Delsarte–Yudin bounds for 96 particles on the sphere S¹¹ with the Riesz repulsion 1/r⁴

N = 96 classical particles lie on the unit sphere in ℝ¹², and r is the chord between two. The energy E sums 1/r⁴ over all 4560 pairs, and E₀ is its minimum.

Bounds are rounded outwards (lower ones down, upper ones up). Gaps come from the printed bounds.

With t = x·y = 1 − r²/2, a pair has f(t) = 1/(2 − 2t)². The zonal polynomials of S¹¹ are P₁ = t, P₂ = (12t² − 1)/11, P₃ = (14t³ − 3t)/11, P₄ = (224t⁴ − 84t² + 3)/143, P₅ = (288t⁵ − 160t³ + 15t)/143, … By the addition theorem, each structure factor S_k = 1 + (1/48) Σ_pairs P_k(t) is a sum of squares. For h = Σ c_k P_k,
E = 4608 c₀ − 48 h(1) + Σ_pairs (f − h) + 48 Σ_(k≥1) c_k S_k,
so E₀ ≥ 4608 c₀ − 48 h(1) if h ≤ f and c₁, c₂, … ≥ 0.

Where should h touch f? The uniform moments are ⟨t^j⟩ = 0, 1/12, 0, 1/56, 0, … If S₁ to S_m vanished, a particle's 95 partners would have Σ t^j = 96⟨t^j⟩ − 1 = −1, 7, −1, 5/7, −1, … up to j = m. Rule m, the Gauss or Radau quadrature for these sums, puts w partners at each root t of a polynomial. As f's derivatives are nonnegative, its Hermite interpolant there is an h ≤ f. Each has c_k ≥ 0, and proves E₀ ≥ 48 Σ w f. The last column is the rule's own 1 + Σ w P_(m+1)(t), which no real configuration can make negative. All entries are calculated from the unrounded t and w.
m | polynomial | t (w) | f(t) | lower bound | S_(m+1)
1 | 95t + 1 | −0.011 (95) | 0.2448 | 1116 | −7.6
2 | (t + 1)(47t − 3) | −1 (6.64), 0.064 (88.36) | 0.06250, 0.2853 | 1229 | −7.1
3 | 83t² + 11t − 6 | −0.343 (37.94), 0.211 (57.06) | 0.1386, 0.4012 | 1351.3 | −0.12
4 | (t + 1)(42t² + 5t − 3) | −1 (0.12), −1/3 (38.74), 3/14 (56.14) | 0.06250, 0.1406, 0.4050 | 1353.15 | 1.5
At m = 5, 14t³ + 154t² + 19t − 11 has a root outside (−1, 1). Rule 4 has S₆ = 1.7, S₇ = 0.56, S₈ = 0.88, S₉ = 1.0, S₁₀ = 1.2, and nothing negative up to k = 18, so by duality those degrees add nothing.

For an explicit h of degree 4, round the nodes to −1, −0.3, −0.3, 0.2, 0.2 (doubled where h is tangent). Calculated unrounded and shown to 5 decimals, f's divided differences are
order 0: 0.0625, 0.14793, 0.14793, 0.39063, 0.39063
order 1: 0.12204, 0.22758, 0.48539, 0.97656
order 2: 0.15077, 0.51562, 0.98234
order 3: 0.30404, 0.93345
order 4: 0.52451
h = 0.0625 + 0.12204(t + 1) + 0.15077(t + 1)(t + 0.3) + 0.30404(t + 1)(t + 0.3)² + 0.52451(t + 1)(t + 0.3)²(t − 0.2)
= 0.2477 + 0.50266t + 0.8313t² + 1.03835t³ + 0.52451t⁴
= 0.32634 + 0.72516 P₁ + 0.94233 P₂ + 0.81584 P₃ + 0.33484 P₄.
Here f − h = (t + 1)(t + 0.3)²(t − 0.2)² f⁽⁵⁾(ξ)/120 ≥ 0, h(1) = 3.14451 and E₀ ≥ 1352.8.

The best of 1000 numerical descents has, numerically, 16 kinds of site, with t from −0.682 to 0.399. Its verified energy gives 1353.15 ≤ E₀ ≤ 1361.50. Random positions average 1628.6, so the correlation energy (the amount that the upper bound saves) is 267.1. Relative to the correlation energy, the gap is 92% at degree 1, 50% at 2, 3.8% at 3 and 3.1% at 4.

Of the remaining gap of 8.35, Σ (f − h) supplies 53.2% (all shares are uncertified, and from unrounded values). Here the trial's pairs are assigned to the relaxed optimum's nearest shell in t:
r | partners, relaxed | partners, trial | share of gap
1.254 | 56.1 | 53.79 | 30.8%
1.633 | 38.7 | 41.04 | 21.4%
2.000 | 0.12 | 0.17 | 1.0%
The S_k supply 46.8%. Forbidding P_k at degree 4 adds the last column to the relative gap. A 0 means zero within the solvers' tolerance.
k | c_k | relaxed S_k | trial S_k | share of gap | loss
1 | 0.728 | 0 | 9.5×10⁻⁷ | under 0.1% | 302%
2 | 0.954 | 0 | 0.0078 | 4.3% | 89%
3 | 0.821 | 0 | 0.016 | 7.7% | 46%
4 | 0.330 | 0 | 0.18 | 34.8% | 0.69%

No slack term can exceed the gap, so a ground state has every r ≥ 0.55 (by interval bounds on the last f − h; the trial's least is 1.097) and S₁ ≤ 8.35/(48c₁) ≤ 0.24, or |Σx| ≤ 4.8.